Delsarte–Yudin bounds for 58 particles on the sphere S² with the double-Gaussian potential exp(−2.5r²) − 0.25 exp(−0.625r²)

N = 58 classical particles lie on the unit sphere in ℝ³, and r is the chord between two. The energy E sums exp(−2.5r²) − 0.25 exp(−0.625r²) over all 1653 pairs, and E₀ is its minimum. Particles may coincide.

Bounds are rounded outwards (lower ones down, upper ones up). Gaps and the slack on the trial come from the printed bounds.

Write exp(−2.5r²) − 0.25 exp(−0.625r²) as f(t), with t = x·y = 1 − r²/2. The zonal polynomials of S² are P₁ = t, P₂ = (3t² − 1)/2, P₃ = (5t³ − 3t)/2, P₄ = (35t⁴ − 30t² + 3)/8, P₅ = (63t⁵ − 70t³ + 15t)/8, … By the addition theorem, each structure factor S_k = 1 + (1/29) Σ_pairs P_k(t) is a sum of squares. For h = Σ c_k P_k,
E = 1682 c₀ − 29 h(1) + Σ_pairs (f − h) + 29 Σ_(k≥1) c_k S_k,
so E₀ ≥ 1682 c₀ − 29 h(1) if h ≤ f and c₁, c₂, … ≥ 0. Numerically f = 0.00820 + 0.136 P₁ + 0.218 P₂ + 0.186 P₃ + 0.113 P₄ + 0.0550 P₅ + 0.0224 P₆ + 0.00791 P₇ + 0.00246 P₈ + … No coefficient with 1 ≤ k ≤ 20 is below −10⁻⁵.

Linear programs find h, and interval arithmetic proves h ≤ f. The dual optimum (uncertified) gives a particle w partners at each contact point t, and its first negative S_k shows the least degree worth trying next.
degree | t (w) with w ≥ 0.01 | f(t) | lower bound | next S_k ≤ −0.002 (k ≤ 30) | seconds
1 | 0.261 (57) | −0.074 | −123 | S₂ = −22 | 0.03
2 | −1 (13.7), 0.328 (43.3) | −0.02, −0.073 | −100.1 | S₃ = −30 | 0.02
3 | −0.585 (28.5), 0.548 (28.5) | −0.034, −0.038 | −59.3 | S₄ = −20 | 0.05
4 | −1 (6.3), −0.304 (29.1), 0.658 (21.5) | −0.02, −0.048, 0.018 | −32.9 | S₅ = −22 | 0.06
5 | −0.779 (15.8), −0.021 (25.2), 0.739 (16) | −0.027, −0.064, 0.091 | −16.60 | S₆ = −16 | 0.08
7 | −0.865 (9.8), −0.357 (18.4), 0.306 (18.5), 0.82 (10.3) | −0.024, −0.045, −0.074, 0.207 | −8.717 | S₈ = −13 | 0.05
9 | −0.909 (6.6), −0.555 (13.4), −0.034 (16), 0.489 (13.6), 0.858 (7.4) | −0.023, −0.035, −0.063, −0.054, 0.282 | −7.9897 | S₁₀ = −10 | 0.06
12 | −1 (1.1), …, −0.195 (12.1), 0.224 (11.9), 0.602 (9.7), 0.876 (5.9) | −0.02, …, −0.054, −0.074, −0.015, 0.324 | −7.950899 | S₁₃ = −1.8 | 0.08
30 | −0.999 (1), …, 0.242 (8.8), 0.541 (4.8), 0.642 (5.5), 0.877 (5.8) | −0.021, …, −0.074, −0.04, 0.007, 0.326 | −7.950827 | – | 0.2

The best of 78 descents has, numerically, the point group D2, 15 kinds of site and the Delaunay coordinations 5 (×12), 6 (×46), with t from −1 to 0.908. Its S_k start 0, 1×10⁻⁸, 4×10⁻¹⁰, 5×10⁻⁸, 4×10⁻⁷, 7.2×10⁻⁶, 4.7×10⁻⁵, 0.00016. Its verified energy gives −7.950827 ≤ E₀ ≤ −7.950286. Random positions average 13.56, so the correlation energy (the amount that the upper bound saves) is 21.51. Relative to the correlation energy, the gap is 535% at degree 1, 428% at 2, 239% at 3, 116% at 4, 40% at 5, 3.6% at 7, 0.18% at 9, 0.0028% at 12 and 0.0025% at 30.

A short certificate is exactly
h = 0.008141 + 0.13559 P₁ + 0.21814 P₂ + 0.18575 P₃ + 0.11295 P₄ + 0.05477 P₅ + 0.0222 P₆ + 0.00771 P₇ + 0.00224 P₈ + 0.00053 P₉,
with h ≤ f proved on 20 subintervals. It has h(1) = 0.748021 against f(1) = 0.75, so E₀ ≥ −7.9995. Its slack on the trial is 0.0492. From unrounded values, the S_k supply 0.1% of that. The table shares out the rest, assigning the trial's pairs to the nearest local minimum of f − h.
t | P₁, P₂, P₃, P₄, P₅, P₆, P₇, P₈, P₉ | f | h | pairs | share of slack
−0.91 | −0.91, 0.742, −0.519, 0.27, −0.027, −0.18, 0.327, −0.401, 0.398 | −0.022894 | −0.022901 | 227 | 18.9%
−0.547 | −0.547, −0.051, 0.411, −0.355, 0.021, 0.275, −0.297, 0.064, 0.198 | −0.035714 | −0.035719 | 368 | 15.7%
−0.03 | −0.03, −0.499, 0.045, 0.372, −0.056, −0.307, 0.065, 0.265, −0.073 | −0.063191 | −0.063199 | 470 | 25.2%
0.489 | 0.489, −0.141, −0.441, −0.272, 0.114, 0.328, 0.201, −0.103, −0.274 | −0.054296 | −0.054302 | 376 | 23.5%
0.858 | 0.858, 0.604, 0.292, −0.015, −0.256, −0.391, −0.403, −0.307, −0.139 | 0.282304 | 0.282303 | 212 | 16.6%

The same h gives E₀ ≥ 0.0040705N² − 0.3740105N for every N.
N | lower | upper
56 | −8.1795 | −8.1354
57 | −8.0936 | −8.0467
58 | −7.9995 | −7.950286
59 | −7.8973 | −7.8453
60 | −7.7869 | −7.7325